Concavity in a coupling for hard-core bosons on a graph of five sites and seven bonds

The bonds ⟨ij⟩ are 1–2, 1–3, 1–4, 2–5, 3–4, 3–5, 4–5. N bosons, at most one to a site, have H = Σ [V nᵢnⱼ − t(bᵢ†bⱼ + bⱼ†bᵢ)]. Bound the lowest eigenvalue E(V) over the whole range given, and at its midpoint the ground-state mean O of dH/dV, which is Σ nᵢnⱼ.
  (a) N = 3; t = 2; 0 ≤ V ≤ 2
  (b) N = 3; t = 1; −2 ≤ V ≤ 4
  (c) N = 3; t = 1 on 1–2, 2–5 and 3 elsewhere; −1 ≤ V ≤ 3
  (d) N = 3; t = 1; 7 ≤ V ≤ 9

Bounds are rounded outwards (lower ones down, upper ones up). Percentages come from the rounded numbers as printed.

(a) No off-diagonal element is positive, so by Perron–Frobenius some ground state is nonnegative and has every symmetry. Up to the site permutations (1 5) and (3 4), the amplitudes (with their weights) are ψ₁ on 11100 (4), ψ₂ on 11001 (1), ψ₃ on 10110 (2), ψ₄ on 10101 (2), ψ₅ on 01110 (1). The weight w counts the configurations that share an amplitude. H is symmetric for the squared norm Σ wψ², and ⟨H⟩ = Σ wψ(Hψ)/Σ wψ². On the amplitudes, H acts as
  (Hψ)₁ = (−2 + 2V)ψ₁ − 2ψ₂ − 2ψ₄ − 2ψ₅
  (Hψ)₂ = −8ψ₁ + 2Vψ₂
  (Hψ)₃ = 3Vψ₃ − 4ψ₄ − 2ψ₅
  (Hψ)₄ = −4ψ₁ − 4ψ₃ + (−2 + 2V)ψ₄
  (Hψ)₅ = −8ψ₁ − 4ψ₃ + Vψ₅

For any positive ψ, the lowest level is a weighted average of the entry-by-entry ratios Hψ/ψ, as the overlap of ψ with that nonnegative ground state shows. So the least ratio is a lower bound (Barta). Barta's bound at the two ends:
  at V = 0, ψ = (43, 40, 35, 47, 56) gives Hψ = (−372, −344, −300, −406, −484) and E ≥ −372/43 ≥ −8.66
  at V = 2, ψ = (22, 20, 14, 21, 34) gives Hψ = (−106, −96, −68, −102, −164) and E ≥ −34/7 ≥ −4.86
A minimum of linear functions is concave, so in between E lies above the chord through these bounds: E ≥ −8.66 + 1.9V.

The trial state (10, 9, 7, 10, 14) gives
  E ≤ [−3440 − 720 − 952 − 1760 − 1512 + (800 + 162 + 294 + 400 + 196)V]/(400 + 81 + 98 + 200 + 196) = (−8384 + 1852V)/975,
so −6.760 ≤ E(1) ≤ −6.69. The midpoint's ground state is a trial state at both ends, so E(midpoint ± s) ≤ E(midpoint) ± sO. Thus (−4.86 + 6.69) ≤ O ≤ (−6.69 + 8.66), or 1.830 ≤ O ≤ 1.970. Numerically (uncertified) E(1) ≈ −6.700 and O ≈ 1.902, so the range is 7.4% of |O|.

(b) Now
  (Hψ)₁ = (−1 + 2V)ψ₁ − ψ₂ − ψ₄ − ψ₅
  (Hψ)₂ = −4ψ₁ + 2Vψ₂
  (Hψ)₃ = 3Vψ₃ − 2ψ₄ − ψ₅
  (Hψ)₄ = −2ψ₁ − 2ψ₃ + (−1 + 2V)ψ₄
  (Hψ)₅ = −4ψ₁ − 2ψ₃ + Vψ₅

Barta's bound at the two ends:
  at V = −2, ψ = (36, 32, 59, 54, 41) gives Hψ = (−307, −272, −503, −460, −344) and E ≥ −307/36 ≥ −8.53
  at V = 4, ψ = (15, 11, 7, 10, 47) gives Hψ = (37, 28, 17, 26, 114) and E ≥ 114/47 ≥ 2.42
The chord gives E ≥ −4.88 + 1.825V.

The trial state (9, 8, 6, 9, 14) gives
  E ≤ [−1440 − 288 − 384 − 702 − 672 + (648 + 128 + 216 + 324 + 196)V]/(324 + 64 + 72 + 162 + 196) = (−3486 + 1512V)/818,
so −3.055 ≤ E(1) ≤ −2.41. The ends then give (2.42 + 2.41)/3 ≤ O ≤ (−2.41 + 8.53)/3, or 1.610 ≤ O ≤ 2.040. Numerically E(1) ≈ −2.414 and O ≈ 1.841, so the range is 23% of |O|.

(c) Now
  (Hψ)₁ = (−3 + 2V)ψ₁ − 3ψ₂ − ψ₄ − 3ψ₅
  (Hψ)₂ = −12ψ₁ + 2Vψ₂
  (Hψ)₃ = 3Vψ₃ − 6ψ₄ − ψ₅
  (Hψ)₄ = −2ψ₁ − 6ψ₃ + (−3 + 2V)ψ₄
  (Hψ)₅ = −12ψ₁ − 2ψ₃ + Vψ₅

Barta's bound at the two ends:
  at V = −1, ψ = (50, 57, 30, 37, 57) gives Hψ = (−629, −714, −369, −465, −717) and E ≥ −12.58
  at V = 3, ψ = (38, 41, 12, 18, 58) gives Hψ = (−201, −210, −58, −94, −306) and E ≥ −201/38 ≥ −5.29
The chord gives E ≥ −10.7575 + 1.8225V.

The trial state (10, 11, 4, 6, 13) gives
  E ≤ [−4320 − 1320 − 392 − 744 − 1664 + (800 + 242 + 96 + 144 + 169)V]/(400 + 121 + 32 + 72 + 169) = (−8440 + 1451V)/794,
so −8.935 ≤ E(1) ≤ −8.8. The ends then give (−5.29 + 8.8)/2 ≤ O ≤ (−8.8 + 12.58)/2, or 1.755 ≤ O ≤ 1.890. Numerically E(1) ≈ −8.805 and O ≈ 1.824, so the range is 7.4% of |O|.

(d) Now
  (Hψ)₁ = (−1 + 2V)ψ₁ − ψ₂ − ψ₄ − ψ₅
  (Hψ)₂ = −4ψ₁ + 2Vψ₂
  (Hψ)₃ = 3Vψ₃ − 2ψ₄ − ψ₅
  (Hψ)₄ = −2ψ₁ − 2ψ₃ + (−1 + 2V)ψ₄
  (Hψ)₅ = −4ψ₁ − 2ψ₃ + Vψ₅

Barta's bound at the two ends:
  at V = 7, ψ = (9, 5, 4, 4, 51) gives Hψ = (57, 34, 25, 26, 313) and E ≥ 313/51 ≥ 6.13
  at V = 9, ψ = (2, 1, 1, 1, 15) gives Hψ = (17, 10, 10, 11, 125) and E ≥ 25/3 ≥ 8.33
The chord gives E ≥ −1.57 + 1.1V.

The trial state (2, 1, 1, 1, 14) gives
  E ≤ [−144 − 8 − 32 − 14 − 140 + (32 + 2 + 6 + 4 + 196)V]/(16 + 1 + 2 + 2 + 196) = (−338 + 240V)/217,
so 7.230 ≤ E(8) ≤ 7.3. The ends then give (8.33 − 7.3) ≤ O ≤ (7.3 − 6.13), or 1.030 ≤ O ≤ 1.170. Numerically E(8) ≈ 7.286 and O ≈ 1.102, so the range is 13% of |O|.